Density-matrix bounds for the propadienylidene radical anion (H₂CCC⁻) as the C1–C2 bond stretches, (9e, 9o)

The model geometry is planar C2v, with these bond lengths in Å: C1–C2 1.37; C2–C3 1.28; C1–H1, C1–H2 1.10. Angles: C1–C2–C3 180°, H1–C1–C2 122°. From there C1–C2 is set to r = 1.2, 1.37, 1.6, 2, 2.3, 2.7 and 3.4 Å, the pieces moving rigidly. At each point H is the Coulomb Hamiltonian of 9 electrons in the 9 natural orbitals of a ²B₁ CASSCF/def2-SVP solution, with 6 inner orbitals (5 a₁, 1 b₂) kept full. This finite model is defined by its integrals in double precision, and its lower bounds say nothing about the continuum.

Orbitals at 1.37 Å (C2v labels; main atomic weights):
1 (a₁): σ(C–C); C2 2s 45%, C3 2p 24%, C1 2p 22%
2 (a₁): σ(C–C); C2 2p 50%, C3 2p 24%
3 (b₁): π(C–C); C2 2p 49%, C1 2p 32%
4 (b₂): in-plane π(C2–C3); C2 2p 55%, C3 2p 42%
5 (b₁): mixed π; C1 2p 53%, C3 2p 41%
6 (b₂): in-plane π*(C2–C3); C3 2p 56%, C2 2p 41%
7 (b₁): π*(C–C); C2 2p 47%, C3 2p 39%
8 (a₁): σ*(C–C); C2 2s 52%, C3 2p 15%, C1 2p 13%
9 (a₁): σ*(C–C); C2 2p 42%, C3 2p 15%, C3 2s 15%

E(r) is H's lowest doublet eigenvalue, in millihartree (mEh) from −114.523 hartree. The correlation energy will mean its depth below Φ, the high-spin determinant of these orbitals with most weight in that state. How do the lower bounds hold up along this path, and what do they prove about its shape?

Energy bounds are rounded outwards (lower ones down, upper ones up). The gaps and percentages that follow come from the printed numbers.

⟨H⟩ is linear in the one- and two-electron density matrices (the moments), so its minimum under conditions that every state obeys is a lower bound, here certified in interval arithmetic. The minimizing moments are called the optimum. With annihilators a, occupations n = a†a and their total N, ⟨B†B⟩ ≥ 0 for any linear combination B of monomials aa (D), a†a† (Q) or a†a (G). For aaa (T1) or a†aa (T2), the three-electron terms cancel in ⟨B†B + BB†⟩ ≥ 0. With S_z = S = 1/2, the sum rules are ⟨X(N↑ − 5)⟩ = ⟨X(N↓ − 4)⟩ = ⟨XS₊⟩ = 0 for X = 1 or a†a.

Full CI gives the trial state Ψ (²B₁), which is numerically exact, so the gaps below are the lower bounds' own slack.
r | natural occupations | weight of Φ | correlation energy | E ≤
1.2 Å | 1.99 1.98 1.96 1.94 1.00 0.06 0.05 0.02 0.01 | 0.92 | 115 | −82.137
1.37 Å | 1.98 1.98 1.94 1.94 1.00 0.06 0.06 0.03 0.01 | 0.91 | 129 | −129.052
1.6 Å | 1.98 1.97 1.94 1.93 1.00 0.06 0.06 0.04 0.01 | 0.90 | 138 | −110.597
2 Å | 1.98 1.93 1.93 1.91 1.00 0.10 0.07 0.07 0.02 | 0.87 | 153 | −34.302
2.3 Å | 1.97 1.93 1.93 1.81 1.00 0.20 0.07 0.07 0.02 | 0.81 | 173 | 11.077
2.7 Å | 1.93 1.92 1.92 1.58 1.00 0.46 0.08 0.08 0.01 | 0.65 | 219 | 41.27
3.4 Å | 1.93 1.92 1.92 1.24 1.00 0.80 0.09 0.09 0.01 | 0.44 | 299 | 54.30
At 3.4 Å, Φ is a poor reference. It may lie well above the Hartree–Fock determinant, which would make the relative gaps there look smaller.

Lower bounds, with each gap as a share of the correlation energy:
r | DQ | DQG | DQG+T1 | DQG+T1+T2
1.2 Å | −674 (515%) | −100.19 (16%) | −88.85 (5.8%) | −82.759 (0.54%)
1.37 Å | −829 (543%) | −148.95 (15%) | −136.85 (6.0%) | −129.919 (0.67%)
1.6 Å | −993 (639%) | −131.6 (15%) | −119.78 (6.7%) | −111.780 (0.86%)
2 Å | −1189 (755%) | −56.5 (15%) | −45.27 (7.2%) | −35.797 (0.98%)
2.3 Å | −1254 (731%) | −15.4 (15%) | −1.39 (7.2%) | 9.411 (0.96%)
2.7 Å | −1224 (578%) | 9.6 (14%) | 25.13 (7.4%) | 38.89 (1.1%)
3.4 Å | −1244 (434%) | 21.5 (11%) | 37.06 (5.8%) | 51.72 (0.86%)
mean seconds | 0.7 | 1.1 | 2.5 | 21

Next is the DQG optimum, uncertified. An eigenvalue is the least value of a condition's mean square over B with coefficients of norm 1 (– if above −10⁻⁵). At 2.7 Å and 3.4 Å another doublet is so close that the optimum may resemble a mixture of states.
r | DQG gap | largest difference from Ψ's occupations | T1 eigenvalue | T2 eigenvalue | gap closed by T1
1.2 Å | 18.053 | 0.017 | −0.0074 | −0.013 | 63%
1.37 Å | 19.898 | 0.019 | −0.0086 | −0.015 | 61%
1.6 Å | 21.003 | 0.021 | −0.012 | −0.018 | 56%
2 Å | 22.198 | 0.042 | −0.016 | −0.019 | 51%
2.3 Å | 26.477 | 0.096 | −0.024 | −0.031 | 53%
2.7 Å | 31.67 | 0.070 | −0.035 | −0.039 | 49%
3.4 Å | 32.8 | 0.085 | −0.039 | −0.040 | 47%

At 1.37 Å, Ψ has the leading weights |222210000⟩ 0.910, |221210100⟩ 0.020, |222012000⟩ 0.016 (digits are occupations of that point's natural orbitals, in order). The DQG optimum violates T1, for example on orbitals 1 [σ(C–C)], 4 [in-plane π(C2–C3)] and 6 [in-plane π*(C2–C3)]. For B = a₆↓a₄↓a₁↓ (braces are anticommutators), {B†, B} = n₁↓n₄↓n₆↓ + (1−n₁↓)(1−n₄↓)(1−n₆↓) = 1 − n₁↓ − n₄↓ − n₆↓ + n₁↓n₄↓ + n₁↓n₆↓ + n₄↓n₆↓ has the mean 0.001 in Ψ, but −0.004 in that optimum. Alone, this inequality gives E ≥ −148.85, closing 0.5% of the gap.

That optimum also violates T2, for example on orbitals 1 [σ(C–C)], 5 [mixed π] and 7 [π*(C–C)]. Take B₁ = a†₇↓a₅↑a₁↓ and B₂ = a†₁↑a₇↑a₅↑.
rounded mean of | Ψ | DQG
{B₁†, B₁} = n₁↓n₅↑(1−n₇↓) + (1−n₁↓)(1−n₅↑)n₇↓ = n₇↓ + n₁↓n₅↑ − n₁↓n₇↓ − n₅↑n₇↓ | 0.9535 | 0.9532
{B₂†, B₂} = (1−n₁↑)n₅↑n₇↑ + n₁↑(1−n₅↑)(1−n₇↑) | 0.0032 | −0.0007
{B₁†, B₂} = −[n₅↑ + (1−n₅↑)]a†₁↑a†₁↓a₇↓a₇↑ = −a†₁↑a†₁↓a₇↓a₇↑ | 0.0180 | 0.0477
The last column's −0.0007 for B₂ is already impossible, and the cross term makes it worse. For B = B₁ − 12B₂, ⟨B†B + BB†⟩ = 0.9532 − 144×0.0007 − 24×0.0477 = −0.2924, against 0.9823 in Ψ. Alone, this 2×2 block gives E ≥ −148.91, closing 0.2% of the gap.

At 3.4 Å, where the DQG gap is largest in mEh, Ψ has the leading weights |222210000⟩ 0.441, |222012000⟩ 0.244, |222111000⟩ 0.205. The DQG optimum violates T1, for example on orbitals 3 [π(C2–C3)] and 8 [π*(C2–C3)]. For B = a₈↓a₃↓a₃↑, {B†, B} = n₃↑n₃↓n₈↓ + (1−n₃↑)(1−n₃↓)(1−n₈↓) = 1 − n₃↑ − n₃↓ − n₈↓ + n₃↑n₃↓ + n₃↑n₈↓ + n₃↓n₈↓ has the mean 0.005 in Ψ, but −0.018 in that optimum. Alone, this inequality gives E ≥ 21.7, closing 0.6% of the gap.

That optimum also violates T2, for example on orbitals 2 [in-plane π(C2–C3)], 7 [in-plane π*(C2–C3)] and 8 [π*(C2–C3)]. For B = a†₈↑a₇↑a₂↑, {B†, B} = n₂↑n₇↑(1−n₈↑) + (1−n₂↑)(1−n₇↑)n₈↑ = n₈↑ + n₂↑n₇↑ − n₂↑n₈↑ − n₇↑n₈↑ has the mean 0.008 in Ψ, but −0.014 in that optimum. Alone, this inequality gains next to nothing.

One point's lower bound and another's upper bound enclose E(3.4 Å) − E(1.37 Å), which the trial energies put at 183.352.
conditions | at least | at most | width over that
DQG | 21.5 − (−129.052) = 150.552 | 54.30 − (−148.95) = 203.25 | 29%
DQG+T1 | 37.06 − (−129.052) = 166.112 | 54.30 − (−136.85) = 191.15 | 14%
DQG+T1+T2 | 51.72 − (−129.052) = 180.772 | 54.30 − (−129.919) = 184.219 | 1.9%
DQG+T1 proves that 1.37 Å is the lowest of these points in this orbital space, whereas DQG cannot rule out 1.6 Å.